The spectral gap from a supersymmetric partner

(a) On the line let W = x³ − x − 1/4 and H₋ = −d²/dx² + W² − W′. Bound the gap Δ above its ground state.
(b) As in (a), with W = x³ − x − 1.
(c) As in (a), with W = x³ − x − 3/2.

Bounds are rounded outwards (lower ones down, upper ones up). Percentages come from the rounded numbers as printed.

(a) With Q = d/dx + W, H₋ = Q†Q annihilates the normalizable exp(−∫W). QQ† has the same spectrum without that zero, so Δ is the lowest level of H = QQ† = −d²/dx² + V, with V = W² + W′. Here V = x⁶ − 2x⁴ − x³/2 + 4x² + x/2 − 15/16.

The Bakry–Émery bound Δ ≥ inf 2W′ says nothing, as 2W′ = 6x² − 2 gets down to about −2.0.

For real w(x), integrating ‖ψ′ + wψ‖² by parts gives H = A†A + U, with A = d/dx + w and U = V + w′ − w². As A†A ≥ 0, Δ ≥ inf U, and a number lies under U if the difference can be written with no negative term.

With w = kx² + bx + a, U = x⁶ − (k² + 2)x⁴ − (2bk + 1/2)x³ + (−2ak − b² + 4)x² + (−2ab + 2k + 1/2)x − a² + b − 15/16, and inf U is largest near a = 0.0565, b = 1.73 and k = −0.134. For w = −2x²/15 + 26x/15 + 17/300,
  w′ = 26/15 − 4x/15 and w² = 4x⁴/225 − 104x³/225 + 1121x²/375 + 221x/1125 + 289/90000
  U = x⁶ − 454x⁴/225 − 17x³/450 + 379x²/375 + 83x/2250 + 8917/11250
  U − 23/30 = (x + 1)²[(x² − x − 1/50)² + (1/45)(x − 19/20)² + 1267/370000] + (1/111)(x − 12/25)² ≥ 0
so Δ ≥ 23/30 > 0.766.

No orthogonality is needed for an upper bound on the partner. Take ψ = φ = e^(−x²), so that ψ′/φ = −2x. Averaging over the normalized φ², x is Gaussian with mean 0 and variance 1/4, so ⟨x⟩ = 0, ⟨x²⟩ = 1/4, ⟨x³⟩ = 0, ⟨x⁴⟩ = 3/16 and ⟨x⁶⟩ = 15/64. Then
  kinetic = ⟨4x²⟩ = 1
  potential = ⟨x⁶ − 2x⁴ − x³/2 + 4x² + x/2 − 15/16⟩ = 15/64 − 3/8 + 1 − 15/16 = −5/64
and Δ ≤ 1 − 5/64 = 59/64 < 0.922.

So 0.766 ≤ Δ ≤ 0.922, a gap of 17% of Δ itself. Numerically (uncertified) Δ ≈ 0.9057. On the same scale the lower bound misses it by 15%, and the upper by 1.8%.

(b) Here V = x⁶ − 2x⁴ − 2x³ + 4x² + 2x.

The Bakry–Émery bound Δ ≥ inf 2W′ says nothing, as 2W′ = 6x² − 2 gets down to about −2.0.

With w = ax, U = x⁶ − 2x⁴ − 2x³ + (4 − a²)x² + 2x + a, and inf U is largest near a = 1.65. For w = 3x/2,
  w′ = 3/2 and w² = 9x²/4
  U = x⁶ − 2x⁴ − 2x³ + 7x²/4 + 2x + 3/2
  U − 31/32 = x⁶ − 2x⁴ − 2x³ + 7x²/4 + 2x + 17/32 = (x + 1/2)²[(x² − x/2 − 13/12)² + (2/3)(x − 19/16)² + 13/1152] + 7x²/16 ≥ 0
so Δ ≥ 31/32 > 0.96.

With w = bx² + ax, U = x⁶ − (b² + 2)x⁴ − (2ab + 2)x³ + (4 − a²)x² + (2b + 2)x + a, and inf U is largest near a = 1.48 and b = −0.578. For w = 3x/2 − x²/2,
  w′ = 3/2 − x and w² = x⁴/4 − 3x³/2 + 9x²/4
  U = x⁶ − 9x⁴/4 − x³/2 + 7x²/4 + x + 3/2
  U − 73/54 = x⁶ − 9x⁴/4 − x³/2 + 7x²/4 + x + 4/27 = (x + 1/3)²[(x² − x/3 − 9/8)² + (2/9)(x + 11/48)² + 23/3456] + (1/9)(x + 2/9)² ≥ 0
so Δ ≥ 73/54 > 1.35.

Take ψ = φ = e^(−x²), so that ψ′/φ = −2x. Averaging over the normalized φ², x is Gaussian with mean 0 and variance 1/4, so ⟨x⟩ = 0, ⟨x²⟩ = 1/4, ⟨x³⟩ = 0, ⟨x⁴⟩ = 3/16 and ⟨x⁶⟩ = 15/64. Then
  kinetic = ⟨4x²⟩ = 1
  potential = ⟨x⁶ − 2x⁴ − 2x³ + 4x² + 2x⟩ = 15/64 − 3/8 + 1 = 55/64
and Δ ≤ 1 + 55/64 = 119/64 < 1.86.

So 1.35 ≤ Δ ≤ 1.86, a gap of 28% of Δ itself. Numerically (uncertified) Δ ≈ 1.803. On the same scale the lower bounds 0.96 and 1.35 miss it by 47% and 25%, and the upper by 3.2%.

(c) Here V = x⁶ − 2x⁴ − 3x³ + 4x² + 3x + 5/4.

The Bakry–Émery bound Δ ≥ inf 2W′ says nothing, as 2W′ = 6x² − 2 gets down to about −2.0.

With w = ax, U = x⁶ − 2x⁴ − 3x³ + (4 − a²)x² + 3x + a + 5/4, and inf U is largest near a = 1.51. For w = 3x/2,
  w′ = 3/2 and w² = 9x²/4
  U = x⁶ − 2x⁴ − 3x³ + 7x²/4 + 3x + 11/4
  U − 11/6 = x⁶ − 2x⁴ − 3x³ + 7x²/4 + 3x + 11/12 = (x + 1/2)²[(x − 7/5)²[(x + 9/10)² + 1053/1100] + (69/1100)(x − 73/115)²] + (27/368)(x − 7/9)² ≥ 0
so Δ ≥ 11/6 > 1.83.

With w = bx² + ax, U = x⁶ − (b² + 2)x⁴ − (2ab + 3)x³ + (4 − a²)x² + (2b + 3)x + a + 5/4, and inf U is largest near a = 1.34 and b = −0.890. For w = 6x/5 − x²,
  w′ = 6/5 − 2x and w² = x⁴ − 12x³/5 + 36x²/25
  U = x⁶ − 3x⁴ − 3x³/5 + 64x²/25 + x + 49/20
  U − 5881/2500 = x⁶ − 3x⁴ − 3x³/5 + 64x²/25 + x + 61/625 = (x + 1/5)²[(x² − x/5 − 3/2)² + (2/25)(x − 1/5)² + 451/2500] + (9/625)(x + 2/15)² ≥ 0
so Δ ≥ 5881/2500 > 2.35.

Take ψ = φ = e^(−(x + 1/6)²), so that ψ′/φ = −2x − 1/3. Averaging over the normalized φ², x is Gaussian with mean −1/6 and variance 1/4, so ⟨x⟩ = −1/6, ⟨x²⟩ = 5/18, ⟨x³⟩ = −7/54, ⟨x⁴⟩ = 149/648 and ⟨x⁶⟩ = 3679/11664. Then
  kinetic = ⟨4x² + 4x/3 + 1/9⟩ = 10/9 − 2/9 + 1/9 = 1
  potential = ⟨x⁶ − 2x⁴ − 3x³ + 4x² + 3x + 5/4⟩ = 3679/11664 − 149/324 + 7/18 + 10/9 − 1/2 + 5/4 = 24559/11664
and Δ ≤ 1 + 24559/11664 = 36223/11664 < 3.11.

So 2.35 ≤ Δ ≤ 3.11, a gap of 25% of Δ itself. Numerically (uncertified) Δ ≈ 2.999. On the same scale the lower bounds 1.83 and 2.35 miss it by 39% and 22%, and the upper by 3.7%.